Cluster expansion of a lattice gas on the ABC-stacked triangular lattice: how to share the energy among clusters

The infinite ABC-stacked triangular lattice consists of the integer points (x, y, z) with x − y ≡ z mod 3, with metric R² = x² + xy + y² + 4z². Each site has an occupation n = 0 or 1, and H = Σ V nᵢnⱼ + Σ W nᵢnⱼnₖ − Σ μ nᵢ, counting each pair once, with couplings labelled by symmetry class. W₁ acts on every image of the equilateral triangle (2,−1,0), (0,0,0), (1,1,0) (2 per site). W₂ acts on every image of the triangle (0,0,0), (1,1,0), (1,0,1) (6 per site).

class | R² | example | pairs per site
1 | 3 | (0,0,0) to (1,1,0) | 3
2 | 5 | (0,0,0) to (1,0,1) | 3

Bound the ground-state energy per site, E₀, for (V₁, V₂, W₁, W₂, μ) = (8, −1, 1, −2, 7), (3, 2, 1, 1, 21) and (8, 5, 4, 2, 14).

With spatial averages θ = ⟨n⟩, P = ⟨nᵢnⱼ⟩ and T = ⟨nᵢnⱼnₖ⟩, the energy per site is E = 3V₁P₁ + 3V₂P₂ + 2W₁T₁ + 6W₂T₂ − μθ. If a cluster's energy ε averages to E over its symmetry images, then E₀ ≥ min ε. Equal shares divide each coefficient by the number of such terms in the cluster. Optimized shares, from a linear program, move weight between terms that are congruent under the lattice's symmetries. Consistent marginals also allow differences of congruent products that are not in H, which average to zero too. Every bound is checked exactly on all states. The clusters need not be nested, and a site's letter also stands for its value.

sites | cluster | terms in θ, P₁, P₂, T₁, T₂ | states up to symmetry
6 | a (0,0,0), b (1,1,0), c (−1,2,0), d (1,0,1), e (−1,1,1), f (0,2,1) | 6, 6, 6, 2, 6 | 13
8 | a (0,1,−1), b (0,0,0), c (1,1,0), d (−1,2,0), e (1,0,1), f (−1,1,1), g (0,2,1), k (0,1,2) | 8, 6, 12, 2, 12 | 46
10 | a (0,1,−1), b (2,−1,0), c (0,0,0), d (−2,1,0), e (1,1,0), f (−1,2,0), g (0,3,0), k (1,0,1), l (−1,1,1), m (0,2,1) | 10, 12, 12, 5, 15 | 240
13 | a (2,0,−1), b (0,1,−1), c (1,2,−1), d (2,−1,0), e (0,0,0), f (3,0,0), g (1,1,0), k (−1,2,0), l (2,2,0), m (0,3,0), o (1,0,1), p (2,1,1), r (0,2,1) | 13, 18, 18, 8, 24 | 828

The 6-site cluster can be checked by hand. The table below lists its states up to symmetry, with their sums of the terms in θ, P₁, P₂, T₁, T₂, and their energies.
For (8, −1, 1, −2, 7), equal shares for (θ, P₁, P₂, T₁, T₂) are (−7/6, 4, −1/2, 1, −2), which gives ε₁ ≥ −17/6.
For (3, 2, 1, 1, 21), equal shares are (−7/2, 3/2, 1, 1, 1), which gives ε₂ ≥ −9.
For (8, 5, 4, 2, 14), equal shares are (−7/3, 4, 5/2, 4, 2), which gives ε₃ ≥ −14/3.

abcdef | sums of its terms | 6ε₁ | 2ε₂ | 6ε₃
000000 | 0, 0, 0, 0, 0 | 0 | 0 | 0
000001 | 1, 0, 0, 0, 0 | −7 | −7 | −14
000011 | 2, 1, 0, 0, 0 | 10 | −11 | −4
000111 | 3, 3, 0, 1, 0 | 57 | −10 | 54
001001 | 2, 0, 1, 0, 0 | −17 | −12 | −13
001011 | 3, 1, 2, 0, 1 | −15 | −12 | 24
001100 | 2, 0, 0, 0, 0 | −14 | −14 | −28
001101 | 3, 1, 1, 0, 0 | 0 | −16 | −3
001111 | 4, 3, 2, 1, 1 | 32 | −11 | 82
011011 | 4, 2, 3, 0, 2 | −13 | −12 | 61
011110 | 4, 2, 2, 0, 0 | 14 | −18 | 22
011111 | 5, 4, 4, 1, 3 | 19 | −7 | 146
111111 | 6, 6, 6, 2, 6 | 24 | 4 | 270

For (8, −1, 1, −2, 7), take particles only where y ≡ 0 mod 3 (3-site cell, space group C2/m). Its moments (θ, P₁, P₂, T₁, T₂) are (1/3, 0, 1/9, 0, 0), so E₀ ≤ −8/3. The table gives a lowest state of each cluster under equal shares, and its lower bounds. Gaps, in brackets, are relative to the ordering energy (a uniformly random configuration’s energy minus this one’s), 1/2 + 8/3 = 19/6. Consistent marginals gain nothing over optimized shares on these clusters. An entry “same” repeats the bound to its left.

sites | lowest state | equal | optimized
6 | 001001 | −17/6 (5.3%) | same
8 | 10010011 | −17/4 (50%) | −8/3
10 | 1101001001 | −15/4 (34%) | −8/3
13 | 0010110001001 | −118/39 (11%) | −8/3

So E₀ = −8/3. On 8 sites equal shares pick 10010011, which, averaged over the cluster's symmetries, gives ⟨b⟩ = 1/3 but ⟨a⟩ = 1, although these are congruent.

For (3, 2, 1, 1, 21), take particles only where y ≡ 0 mod 2 (2-site cell, space group P2/m). Its moments are (1/2, 1/6, 1/6, 0, 0), so E₀ ≤ −8. Gaps, in brackets, are relative to the ordering energy, −23/4 + 8 = 9/4. Consistent marginals gain nothing over optimized shares on these clusters.

sites | lowest state | equal | optimized
6 | 011110 | −9 (44%) | same
8 | 10011001 | −19/2 (67%) | −8
10 | 1101001011 | −217/20 (127%) | −8
13 | 0111010101110 | −374/39 (71%) | −8

So E₀ = −8.

For (8, 5, 4, 2, 14), take particles only at (0,0,0), with periods (2,0,−1), (2,−2,1), (0,2,1) (4-site cell, space group R-3m). Its moments are (1/4, 0, 0, 0, 0), so E₀ ≤ −7/2. Gaps, in brackets, are relative to the ordering energy, 21/4 + 7/2 = 35/4. Consistent marginals gain nothing over optimized shares on these clusters.

sites | lowest state | equal | optimized
6 | 001100 | −14/3 (13%) | same
8 | 10011001 | −9/2 (11%) | −7/2
10 | 1101001001 | −23/4 (26%) | −7/2
13 | 0010010100100 | −56/13 (9.2%) | −7/2

So E₀ = −7/2. On 8 sites equal shares pick 10011001, which gives ⟨be⟩ = 0 but ⟨ab⟩ = 1/3.

The linear programs for the two largest clusters took 0.1 s on 10 sites and 0.3 s on 13 sites.